LiHe⁴⁺ at a bond length of 0.4 in a spheroidal cavity: bounding the mean distance from the nucleus of charge 2 from both sides by a moment bootstrap

An electron moves around two fixed nuclei on the z axis: A, of charge 3, at z = −0.2, and B, of charge 2, at z = 0.2. Its distances are a from A and b from B. A hard wall confines it to a + b ≤ 0.8. E is the ground-state energy. In atomic units, without the constant Coulomb energy between A and B,
  H = −∇²/2 + V, with V = −3/a − 2/b.
Take it as known from a trial state that E ≤ 13.0367. The trial state's other means are not bounds, however. The task is to bound the mean distance from the nucleus of charge 2 in the exact state, without a basis set.

The configurations are |a − b| ≤ 0.4 ≤ a + b ≤ 0.8. Let c = (a² + b² − 0.16)/(2ab), the cosine of the angle between the directions to A and B. The lowest state is unique and has no nodes, so it is a function of a and b. With Δ = ∇²,
  |∇a|² = 1, |∇b|² = 1, ∇a·∇b = c, Δa = 2/a, Δb = 2/b.
The quantity to bound is the mean of O = b. In the trial state, which comes from a large variational calculation, this mean is about 0.274 (computed).

Let ψ be the lowest state, ⟨X⟩ the mean of X with weight |ψ|², and g = ∇ ln ψ. For any function f, ⟨f(H − E)⟩ = 0, which after integrating by parts reads
  ⟨f|g|²/2 + f(V − E) − Δf/4⟩ = 0.
For any vector field Y, integrating by parts gives
  ⟨Y·g + div Y/2⟩ = 0,
where div(h∇v) = ∇h·∇v + hΔv. Here Y and ∇f must stay bounded near the charges, have no jumps, and grow at most like a power, so that no boundary term is left. The bootstrap keeps a few of these identities, forgets that they come from a wave function, and allows any probability distribution of the configuration and of g that satisfies them. The bound is the most extreme mean of any allowed distribution. An identity that this distribution already satisfies can't improve it alone. One that it violates may not either, if other distributions tie with it. To prove a bound, add the identities with multipliers, so that f and Y become sums. Completing the square in g gives
  ⟨f(V − E) − Δf/4 + div Y/2 − |Y|²/(2f)⟩ ≤ 0, provided that f ≥ 0.
As f ≥ 0, this stays true with E raised to 13.0367. Call the function in these brackets U. Then if O + U ≥ C everywhere, ⟨O⟩ ≥ C, and if O − U ≤ C everywhere, ⟨O⟩ ≤ C. “Proved” means that this was verified rigorously for all configurations by Bernstein subdivision. Proved bounds are rounded outwards. Limits are for ε → 0⁺, and a vanishing probability can still add to a mean that is large there. The distributions are rounded, so they meet even the kept identities only to within about 3% of their terms.

Each round scans a list of 26 simple identities (28 for the upper bound) for single additions, taking each f with its matching Y. It also looks for groups, by adding all the identities up to some degree and, if they gain, dropping the least useful in turn. It sets aside additions that gain too little, are numerically doubtful, or would bring more than 6 new identities or 14 in all. Of the rest it keeps the one with the largest estimate of ln(old gap/new gap)/(n + 1), even if another has a better bound. Here n is the number of identities added, and the gap is to the trial state's mean of O. Any other additions shown are picked afterwards, and only if their bounds are worse and don't nearly tie. The tests on the distributions also come afterwards, and play no part in the choice.

First the lower bound. Start with (1), (2) and (3):
  (1) f = 1: ⟨|g|²⟩/2 − 3⟨1/a⟩ − 2⟨1/b⟩ − E = 0.
  (2) Y = ∇a: ⟨∇a·g⟩ + ⟨1/a⟩ = 0.
  (3) Y = ∇b: ⟨∇b·g⟩ + ⟨1/b⟩ = 0.
With f = 0.001 and Y = 0.003∇a + 0.009∇b, ⟨O⟩ ≥ 0.082 is proved.
The allowed distribution with the smallest ⟨O⟩ is about this one (computed), which no wave function has:
  probability 1 at a = 0.482, b = 0.082 (on the axis, on the side of B), with g = −3∇a − 9∇b
  probability 10ε at a = ε, b = 0.4 + ε (at A), with g = −3∇a − 9∇b

Round 1. Some of the candidate identities, tested on this distribution with E = 13.0367:
  (4) Y = a∇b: ⟨a∇b·g⟩ + ⟨a/b⟩ + ⟨c⟩/2 = 0.
    Here the left side is −5.78 + 5.88 + 0.50 ≈ 0.60.
  (5) Y = b∇b: ⟨b∇b·g⟩ + 3/2 = 0.
    Here the left side is −0.98 + 1.50 ≈ 0.52.
  (6) Y = a∇a: ⟨a∇a·g⟩ + 3/2 = 0.
    Here the left side is −5.78 + 1.50 ≈ −4.28.
  (7) Y = b²∇a: ⟨b²∇a·g⟩ + ⟨b²/a⟩ + ⟨bc⟩ = 0.
    Here the left side is −0.08 + 1.61 + 0.08 ≈ 1.61.
Adding identities to those kept so far would give (computed):
  (4): ⟨O⟩ ≥ 0.095
  (5): ⟨O⟩ ≥ 0.104
  (6): ⟨O⟩ ≥ 0.109
  (7): ⟨O⟩ ≥ 0.117
Keep (7). With f = 0.0024 and Y = (0.0005 + 0.1b²)∇a + 0.02∇b, ⟨O⟩ ≥ 0.116 is proved.
The allowed distribution with the smallest ⟨O⟩ is about this one (computed), which no wave function has:
  probability 0.607 at a = 0.515, b = 0.118 (on the side of B), with g = −0.79∇a − 8.33∇b
  probability 0.39 at a = 0.29, b = 0.11 (between A and B, on the side of B), with g = −0.71∇a − 8.33∇b
  probability 0.003 at a = 0.2, b = 0.6 (at the wall, on the axis, on the side of A), with g = −15.2∇a − 8.33∇b

Round 2. Some of the candidate identities, tested on this distribution with E = 13.0367:
  (8) Y = b²∇b: ⟨b²∇b·g⟩ + 2⟨b⟩ = 0.
    Here the left side is −0.138 + 0.233 ≈ 0.095.
  (5) as above.
    Here the left side is −1.02 + 1.50 ≈ 0.48.
  (9) Y = b∇a: ⟨b∇a·g⟩ + ⟨b/a⟩ + ⟨c⟩/2 = 0.
    Here the left side is −0.357 + 0.296 + 0.104 ≈ 0.043.
Adding identities to those kept so far would give (computed):
  (8): ⟨O⟩ ≥ 0.122
  (5) and (8): ⟨O⟩ ≥ 0.154
  (5): ⟨O⟩ ≥ 0.134
  (9): no gain (meaning under about 1% of what is left to gain)
Keep (5) and (8). With f = 0.0023 and Y = (0.0007 + 0.04b²)∇a + (0.007 + 0.1b − 0.1b²)∇b, ⟨O⟩ ≥ 0.152 is proved.
One more round was tried, but did not end in a better proved bound.

Now the upper bound. Start with (1), (2) and (3).
These alone give nothing beyond the range of O itself (computed).

Round 1. Some of the candidate identities:
  (10) f = b: ⟨b|g|²⟩/2 − ⟨1/b⟩/2 − 2 − 3⟨b/a⟩ − E⟨b⟩ = 0.
  (11) f = a: ⟨a|g|²⟩/2 − ⟨1/a⟩/2 − 3 − 2⟨a/b⟩ − E⟨a⟩ = 0.
  (12) f = b²: ⟨b²|g|²⟩/2 − 3/2 − 3⟨b²/a⟩ − 2⟨b⟩ − E⟨b²⟩ = 0.
  (13) f = ab: ⟨ab|g|²⟩/2 − ⟨a/b⟩/2 − ⟨b/a⟩/2 − 2⟨a⟩ − 3⟨b⟩ − ⟨c⟩/2 − E⟨ab⟩ = 0.
Adding identities to those kept so far would give (computed):
  (5), (8), (10), (11), (12) and (13): ⟨O⟩ ≤ 0.44
  (8): ⟨O⟩ ≤ 0.60
  (4), (6) and (11): ⟨O⟩ ≤ 0.56
  (6): no gain
  (5), (9) and (10): ⟨O⟩ ≤ 0.57
Keep (5), (8), (10), (11), (12) and (13). Leaving one of them out would give, for example (computed):
  (5), (8), (10), (11) and (12) alone: ⟨O⟩ ≤ 0.50
  (5), (10), (11), (12) and (13) alone: ⟨O⟩ ≤ 0.45
With f = −0.0169 + 0.05a + 0.073b − 0.14ab − 0.05b² and Y = 0.013∇a + (0.04 − 0.18b + 0.2b²)∇b, ⟨O⟩ ≤ 0.442 is proved.
One more round was tried, but did not end in a better proved bound.

Together, 0.152 ≤ ⟨O⟩ ≤ 0.442.